Raising a lower bound a few pairs of Majorana operators at a time: one N–N π bond of isodiazene

Isodiazene (H₂N₂, SMILES [NH2+]=[N-], with its heavy atoms numbered from the left). Bond lengths in Å: N1–N2 1.19. We keep 2 electrons in 2 localized RHF/cc-pVDZ orbitals, and freeze the other 14. Filled in the mean field: 1 = π(N1–N2). Empty: 2 = π*(N1–N2).

Let a_p and b_p remove an up and a down electron from orbital p, and E_pq = a_p†a_q + b_p†b_q. Then H = Σ h_pq E_pq + ½ Σ (pq|rs) (E_pq E_rs − δ_qr E_ps) is defined by these rounded integrals, with h_pq = h_qp and (pq|rs) = (qp|rs) = (rs|pq). Any others are set to zero. That can drop small repulsion integrals, apart from their mean field, which we add to h. With that and the rounding, this H is only a model of the active space. Energies are in millihartree.
h11 = −1120, h22 = −638, h12 = −69
(11|11) = 574, (11|22) = 511, (22|22) = 630
(12|12) = 134
(11|12) = 69, (22|12) = −71

Number the spin orbitals so that c_p = a_p and c_(p+2) = b_p. Take the Majorana operators x_j = c_j† + c_j and w_j = c_j† − c_j, the second without its usual factor of i, to keep everything real. They all anticommute, and x_j† = x_j, w_j† = −w_j, x_j² = 1 and w_j² = −1. The occupation of spin orbital j is (1 − x_j w_j)/2. Then H is the average of this sum and its image under the exchange of up and down, j ↔ j + 2:
−1013 + 389 x1w1 + 70 x1w2 − 70 w1x2 − 121 x2w2 + 188.5 x1w1x2w2 + 143.5 x1w1x3w3 + 34.5 x1w2x3w3 − 34.5 w1x2x3w3 + 255.5 x1w1x4w4 + 33.5 x1w2x3w4 − 67 x1w2w3x4 − 35.5 x1w2x4w4 + 33.5 w1x2w3x4 + 35.5 w1x2x4w4 + 157.5 x2w2x4w4

E₀ is the lowest energy of this finite-basis H for N↑ = 1 up and N↓ = 1 down electrons. ⟨H⟩ is linear in the moments, the expectation values of products of Majorana operators. As H is real, we can take the state to be real. Then products that are minus their own adjoint have moment zero, and so do those that change N↑ by an odd number. We also average the state over the exchange, so that images have the same moment. Minimizing ⟨H⟩ over all values of the moments that meet a chosen set of necessary conditions is a semidefinite program, and gives a lower bound (the moment or sum-of-squares hierarchy, or bootstrap).

The conditions that we impose are:
- Box bounds: every moment is within ±1.
- The square O†O has ⟨O†O⟩ ≥ 0 for every real combination O of the operators in a chosen basis, so that their moment matrix ⟨A†B⟩ is positive semidefinite. The basis can hold 1 and any product of two Majorana operators. The matrix has two blocks: mixed, for those that change N↑ by one, and same-spin, for the others. A moment enters the program when it first appears in H or in a condition, so a larger basis can bring new unknowns. So we test a candidate on the known part of its matrix, leaving out the operators whose products with it are new moments.
- Sum rules: ⟨(2N↑ − 2)P⟩ = ⟨(2N↓ − 2)P⟩ = 0 for every operator P that the basis can hold, where 2N↑ = 2 − x1w1 − x2w2 and 2N↓ = 2 − x3w3 − x4w4.

This H is small enough to diagonalize, so we do that first. To make a trial state, we take the main kets of the exact lowest state, and optimize and round their amplitudes. This trial state, which we don't normalize, gives an upper bound. Its kets give the occupations of the spin orbitals, whose creators stand in that order.
ψ = 100|1010⟩ − 14|0101⟩ − 3|0110⟩ − 3|1001⟩
Its energy is U ≈ −1684.489, and its correlation energy, counted from its first ket, is 18.5. By the gap we mean U minus the lower bound, and by a gain or loss a rise or fall of the lower bound. We also use E₀ to judge our progress and decide when to stop.

We start with these operators in the basis:
Block same-spin: 1
The bound is then −2171.

At each step we look for single operators or small groups that would rule out the current minimizer, and shortlist them, mainly by cheap estimates that use ψ. We try each candidate by solving again, and keep the one that raises the bound most per operator. Those that we show or work through are picked afterwards: the winner, and a sample that favours large gains and violations. Choices are made before rounding, and ties or very near ties are broken arbitrarily. Gains, losses and computed bounds follow from the rounded gaps, so a very small gain or loss shows as zero. Moments, matrix entries, weights and other diagnostics are each rounded from unrounded values, so they can disagree in the last digits, or show as zero when small. Numbers are computed in floating point unless they are called proved. Proved bounds are rounded outwards, and the windows between them come from the printed numbers, as do percentages. By the minimizer we mean the optimal moments, taken near their analytic centre if they aren't unique.

The dual solution is a certificate: it writes ⟨H⟩ as the bound plus nonnegative terms, such as weighted squares. A term's slack is its value in ψ, so the slacks add up to the gap and show where the bound, or ψ, falls short. In a tight certificate, an operator's square can therefore have a large weight only if the operator nearly annihilates ψ. A certificate's split into squares isn't unique, so squares that we quote in different places can come from different splits.

Step 1. The gap is 487. We try 23 candidates, and show 10.
(a) The minimizer has ⟨x1w2⟩ = −1 (0.05 in ψ; coefficient 70 in ⟨H⟩, counting every term with this moment), ⟨w1x2⟩ = 1 (−0.05 in ψ; coefficient −70 in ⟨H⟩) and ⟨x1w2w3x4⟩ = 1 (0.27 in ψ; coefficient −67 in ⟨H⟩). For O = x1w3 + x1x4 + w2w3,
⟨O†O⟩ = 3 − 2⟨w1x2⟩ + 2⟨x1w2⟩ − 2⟨x1w2w3x4⟩ = 3.00 − 2.00 − 2.00 − 2.00 = −3.00, against 2.7 in ψ.
Adding x1w3, x1x4 and w2w3 would constrain ⟨x1w2⟩, ⟨w1x2⟩ and ⟨x1w2w3x4⟩, whose box-bound terms have slack 74 + 74 + 49 = 197. They gain 104.
(b) The minimizer has ⟨w1x2x3w3⟩ = 1 (0.07 in ψ; coefficient −34.5 in ⟨H⟩) and ⟨x1w1⟩ = −1. For O = w1x2 − 0.8 x3w3 − 0.8 x3w4 − 1,
⟨O†O⟩ = 3.28 − 1.6⟨w1x2x3w3⟩ − 1.6⟨x1w2w3x4⟩ − 2⟨w1x2⟩ + 1.6⟨x1w1⟩ + 1.6⟨x1w2⟩ = 3.28 − 1.60 − 1.60 − 2.00 − 1.60 − 1.60 = −5.12, against 1.4 in ψ.
Adding w1x2, x3w3 and x3w4 would constrain ⟨x1w2⟩, ⟨w1x2⟩, ⟨x1w2w3x4⟩, ⟨w1x2x3w3⟩ and ⟨x1w1⟩, whose box-bound terms have slack 74 + 74 + 49 + 33 + 10 = 240. They gain 210, though none of them helps alone.
Gains from other candidates: x1w1, w1x2 and x3w4 → 210; x1w1, x3w3 and x3w4 → 283; x1w2, x2w2 and w3x4 → 210; x1w2, x2w2 and x4w4 → 283; x1w2, w3x4 and x4w4 → 210; w1x2, x2w2 and x3w3 → 283; w1x2, x3w4 and x4w4 → 210; x2w2, x3w3 and w3x4 → 283.
We keep x1w1, x3w3 and x3w4. To see why x1w1 and the constant go together, note that x1w1|1010⟩ = −|1010⟩. So this ket of ψ is annihilated by x1w1 + 1. Its square averages to 0.080 in ψ, against 1.0 for x1w1 alone. The new certificate has x1w1 in the square of x1w1 + 0.68 x3w3 + 0.46 x3w4 + 1.75, with weight 76.

In tables, O combines the new operators, and perhaps some already in the basis, so that its square has a negative average at the minimizer.

Step 2. The gap is 204.4. We try 22 candidates, and show 10.
Terms with most slack, taking at most one from each block: 67(1 − ⟨x1w2w3x4⟩) has 49; the square of x1w1 + 0.94 x3w3 + 0.53 x3w4 + 2.02 with weight 65 has 41.
The off-diagonal moments that lower the minimizer's energy most, relative to ψ, are ⟨x1w2w3x4⟩ = 1 (0.27 in ψ; coefficient −67 in ⟨H⟩), ⟨w1x2x4w4⟩ = −1 (−0.07 in ψ; coefficient 35.5 in ⟨H⟩), ⟨w1x2x3w3⟩ = 1 (0.07 in ψ; coefficient −34.5 in ⟨H⟩) and ⟨x1w2x3w4⟩ = −1 (−0.27 in ψ; coefficient 33.5 in ⟨H⟩).
The minimizer has ⟨x1w2w3x4⟩ = 1 (0.27 in ψ; coefficient −67 in ⟨H⟩) and ⟨x1w1⟩ = −0.96. For O = x1w3 + 0.7 w1w3 + 0.7 w2x4,
⟨O†O⟩ = 1.98 + 1.4⟨x1w1⟩ − 1.4⟨x1w2w3x4⟩ = 1.98 − 1.34 − 1.40 = −0.76, against 0.25 in ψ.
Adding x1w3, w1w3 and w2x4 would constrain ⟨x1w2w3x4⟩, whose box-bound term has slack 49. They gain 45.5.
Other candidates:
add | O | ⟨O†O⟩ | in ψ | gain
x1x2, x1w2 | x1w2 − 0.7 x1x2 + 0.7 x3w4 | −0.77 | 0.25 | 46.3
x1w2 | x1w2 + x3w4 + 0.8 x1w1 + 1 | −1.0 | 1.7 | 18.9
x1w2, x2w2, w3x4 | x2w2 + w3x4 − 0.7 x1w2 − 0.7 | −2.4 | 1.2 | 76.4
x1w2, x3x4, w3w4 | x3w4 + 0.7 x1w2 − 0.4 x3x4 + 0.4 w3w4 | −0.81 | 0.21 | 46.3
w1x2 | x3w3 − 0.8 w1x2 + 0.8 | −1.2 | 0.70 | 74.0
w3x4 | x1w1 − 0.8 w3x4 + 0.8 | −1.2 | 0.70 | 65.6
w3w4 | x3w3 − 0.9 x1w1 − 0.9 w3w4 − 0.8 x3w4 | −0.41 | 0.079 | 12.7
x1x3, x1w3, w2w4 | x1x3 + 0.7 x1w3 + 0.7 w2w4 | −0.77 | 0.25 | 23.7
x1w3, w2x4, w2w4 | w2x4 + 0.7 x1w3 − 0.7 w2w4 | −0.77 | 0.25 | 45.5
We keep w1x2. The new certificate has w1x2 in the square of w1x2 − 0.93 x3w3 − 0.89 x3w4 − 0.93 + …, with weight 38, and its cross terms with w1x2 supply all of the coefficient −70 of ⟨w1x2⟩ in ⟨H⟩.

Step 3. The gap is 130.4. We try 22 candidates, and show 9.
Terms with most slack: the square of w1x2 − x3w4 − x1w1 − 1.55 + … with weight 34 has 65; 34(1 + ⟨x1w2x3w4⟩) has 24.
(a) The minimizer has ⟨x1w2w3x4⟩ = 0.92 (0.27 in ψ; coefficient −67 in ⟨H⟩) and ⟨x1w1⟩ = −0.98. For O = w1x2 + 0.7 x1x2 − 0.7 x3w4,
⟨O†O⟩ = 1.98 + 1.4⟨x1w1⟩ − 1.4⟨x1w2w3x4⟩ = 1.98 − 1.37 − 1.29 = −0.68, against 0.25 in ψ.
Adding x1x2 gains 69.1.
(b) The minimizer has ⟨x2w2⟩ = 0.98. For O = x3w4 − 0.7 w1x2 − 0.7 x3x4,
⟨O†O⟩ = 1.98 − 1.4⟨x1w2w3x4⟩ − 1.4⟨x2w2⟩ = 1.98 − 1.29 − 1.37 = −0.68, against 0.25 in ψ.
Adding x3x4 gains 69.1.
Gains from other candidates: x1x2, x1w2 and w3x4 → 122.6; x1w2 → 2.4; x1w2, w3x4 and w3w4 → 122.6; w3x4 → 2.4; w3w4 → 69.1; x1w4, w1w4 and w2x3 → 26.1; w1w3, x2x4 and w2x4 → 26.1.
We keep x1x2. Note that x1x2|1010⟩ = −w1x2|1010⟩. So this ket of ψ is annihilated by x1x2 + w1x2. Its square averages to 0.080 in ψ, against 1.0 for x1x2 alone. The new certificate has x1x2 in the square of w1x2 + 0.99 x1x2 − 0.93 x1w1 − 1.2 + …, with weight 100.

Step 4. The gap is 61.3. We try 22 candidates, and show 7.
Terms with most slack: 34(1 + ⟨x1w2x3w4⟩) has 24; 34(1 + ⟨w1x2w3x4⟩) has 24; the square of x1w1 − 0.99 w1x2 − 0.98 x1x2 + 1.22 + … with weight 98 has 12.
Off the diagonal, the energy is lowered most by ⟨x1w2x3w4⟩ = −1 (−0.27 in ψ; coefficient 33.5 in ⟨H⟩), ⟨w1x2w3x4⟩ = −1 (−0.27 in ψ; coefficient 33.5 in ⟨H⟩), ⟨x1w2x4w4⟩ = 0.24 (0.07 in ψ; coefficient −35.5 in ⟨H⟩) and ⟨x1w2x3w3⟩ = −0.24 (−0.07 in ψ; coefficient 34.5 in ⟨H⟩).
The minimizer has ⟨x1w2x3w4⟩ = −1 (−0.27 in ψ; coefficient 33.5 in ⟨H⟩) and ⟨x1w1⟩ = −0.97. For O = x1x3 + 0.7 w1x3 + 0.7 w2w4,
⟨O†O⟩ = 1.98 + 1.4⟨x1w1⟩ + 1.4⟨x1w2x3w4⟩ = 1.98 − 1.36 − 1.40 = −0.78, against 0.25 in ψ.
Adding x1x3, w1x3 and w2w4 would constrain ⟨x1w2x3w4⟩, whose box-bound term has slack 24. They gain 23.4.
Other candidates:
add | O | ⟨O†O⟩ | in ψ | gain
x1w2 | x1w2 − 0.7 x1x2 + 0.7 x3w4 | −0.77 | 0.25 | 31.0
w3x4 | w1x2 + 0.7 x1x2 + 0.7 w3x4 | −0.77 | 0.25 | 31.0
x1x3, x2w4, w2w4 | w2w4 + 0.7 x1x3 − 0.7 x2w4 | −0.77 | 0.25 | 23.4
x1w3, w1w3, x2x4 | w1w3 + 0.7 x1w3 + 0.7 x2x4 | −0.77 | 0.25 | 23.4
x1w4, x2x3, w2x3 | w2x3 + 0.7 x1w4 − 0.7 x2x3 | −0.77 | 0.25 | 23.4
w1x4, x2w3, w2w3 | x2w3 + 0.7 w1x4 − 0.7 w2w3 | −0.77 | 0.25 | 23.4
We keep x1w2. Note that x1w2|1010⟩ = −w1x2|1010⟩. So this ket of ψ is annihilated by x1w2 + w1x2. Its square averages to 0 in ψ, against 1.0 for x1w2 alone. The new certificate has x1w2 in the square of x1w2 + 0.92 w1x2 − 0.08 x1x2 + 0.022 x3w4 + …, with weight 766, and its cross terms with x1w2 supply all of the coefficient 33.5 of ⟨x1w2x3w4⟩ in ⟨H⟩.

Step 5. The gap is 30.3. We try 21 candidates, and show 4.
Off the diagonal, the energy is lowered most by ⟨w1x2w3x4⟩ = −1 (−0.27 in ψ; coefficient 33.5 in ⟨H⟩), ⟨x1w2⟩ = 0.036 (0.051 in ψ; coefficient 70 in ⟨H⟩) and ⟨w1x2⟩ = −0.036 (−0.051 in ψ; coefficient −70 in ⟨H⟩).
add | O | ⟨O†O⟩ | in ψ | gain
w3x4 | w1x2 + 0.7 x1x2 + 0.7 w3x4 | −0.76 | 0.25 | 22.5
w1x3, w1w3, x2x4 | w1w3 + 0.7 w1x3 + 0.7 x2x4 | −0.76 | 0.25 | 22.4
w1x4, w1w4, x2w3 | w1x4 − 0.7 w1w4 + 0.7 x2w3 | −0.76 | 0.25 | 22.4
w1x4, x2w3, w2w3 | x2w3 + 0.7 w1x4 − 0.7 w2w3 | −0.76 | 0.25 | 22.4
We keep w3x4. Note that w3x4|1010⟩ = −x3w4|1010⟩. So this ket of ψ is annihilated by w3x4 + x3w4. Its square averages to 0 in ψ, against 1.0 for w3x4 alone. The new certificate has w3x4 in the square of w3x4 + 0.98 x3w4 + 0.05 x1x2 + 0.03 w1x2 + …, with weight 619, and its cross terms with w3x4 supply all of the coefficient 33.5 of ⟨w1x2w3x4⟩ in ⟨H⟩.

Step 6. The gap is 7.77.
Off the diagonal, the energy is lowered most by ⟨x1w2w3x4⟩ = 0.36 (0.27 in ψ; coefficient −67 in ⟨H⟩), ⟨x1w2x3w4⟩ = −0.36 (−0.27 in ψ; coefficient 33.5 in ⟨H⟩) and ⟨w1x2w3x4⟩ = −0.36 (−0.27 in ψ; coefficient 33.5 in ⟨H⟩).
We find no single operator or small group that rules out the minimizer.
A larger group can help where its members can't. So when progress is slow, we may also add many of a block's operators at once, and repeatedly drop those that the certificate needs least. Of the groups along the way that are small enough for one step (never over 14) and keep over 15% of the gain that the pruning starts with, we take the one that gains most per operator. Blocks that lack fewer than four operators are left out. A dash means that the operators added gain too little to be worth pruning, or that pruning left no such group.
block | missing operators | gain from all | group left by pruning | its gain | per operator
same-spin | 5 | 0.00 | – | – | –
mixed | 16 | 7.75 | x1x3, w1w3, x2w3, x2x4, w2w3, w2x4, w2w4 | 7.75 | 1.11
We keep x1x3, w1w3, x2w3, x2x4, w2w3, w2x4 and w2w4.

With 14 operators added, the bound is −1684.513 and the gap is 0.024. We stop here, because little is left to gain in this way.

Putting every allowed operator into the basis would leave a gap of 0.024.

To see which of the first 5 choices still matter, we take each out of the final basis in turn:
operators | gain when added | loss if removed now
x1w1, x3w3, x3w4 | 283 | 10.29
w1x2 | 74.0 | 0.254
x1x2 | 69.1 | 0.000
x1w2 | 31.0 | 0.000
w3x4 | 22.5 | 0.254

For a proof in whole numbers, we take the conditions that we chose, and leave out operators or split blocks wherever that loses little. We then search for whole numbers near their sum-of-squares certificate for 400⟨H⟩, by lattice reduction and simulated annealing, having found nothing good enough for 20⟨H⟩, 40⟨H⟩ or 100⟨H⟩. Each Gram matrix Z below is given by its lower triangle. It is positive semidefinite, since in Gaussian elimination every pivot is positive, and so Σ Z_AB ⟨A†B⟩ ≥ 0.

x1w2: 6340417
w1x2: 6339307 6338198
w3x4: −7392 −7488 265719
x3w4: −5912 −6008 265711 265704
x3w3: 9316 9314 −34 −32 14
Pivots: 6340417, 0.81, 253961, 0.57, 0.12

w2x4: 94827
x2x4: −52818 33098
w2w4: −45484 21651 25505
x1x3: −12170 0 12612 16093
w1w3: −13682 14188 0 −12367 15702
w2w3: 11220 −9257 −2374 4684 −7564 3958
x2w3: −14057 10153 4419 −2933 6627 −3698 3658
Pivots: 94827, 3679, 0.65, 1806, 0.43, 4.4, 0.02

Sum rules: (2N↑ − 2)(−155600 + 13656238 x1w1 + 28000 x1x2 − 82275 x3w3 + 14200 x3w4 + 32428 w3x4 − 19840 x4w4)
Subtract the averages of all these from 400⟨H⟩. For example, these coefficients of 400⟨H⟩ split as follows:
⟨x1w2⟩: 28000 = 28000 (sum rules)
⟨w1x2⟩: −28000 = −56000 (mixed) + 28000 (sum rules)
⟨x1w2x3w3⟩: 13800 = 18632 (same-spin) + 9368 (mixed) − 14200 (sum rules)
⟨w1x2x3w3⟩: −13800 = 18628 (same-spin) − 32428 (sum rules)
⟨x1w2x3w4⟩: 13400 = −11824 (same-spin) + 25224 (mixed)
⟨x1w2w3x4⟩: −26800 = −26800 (same-spin)
⟨x1w2x4w4⟩: −14200 = −14200 (sum rules)
⟨w1x2w3x4⟩: 13400 = −14976 (same-spin) + 28376 (mixed)
⟨w1x2x4w4⟩: 14200 = 46628 (mixed) − 32428 (sum rules)
The remainder is −151855 + 521602⟨x1w1x2w2⟩ − 141⟨x1w1x3w3⟩ + 85⟨x1w1x4w4⟩ − 142⟨x2w2x4w4⟩, which by the box bounds is at least −673825.
So E₀ ≥ −673825/400. The computed bound was −1684.513, so this shorter proof gives up 0.050.

With the trial state, we have proved −1684.563 ≤ E₀ ≤ −1684.488, a window of 0.075, or 0.41% of ψ's correlation energy. Our earlier diagonalization gave E₀ ≈ −1684.513, so the lower bound is off by 0.050 and the upper by 0.025.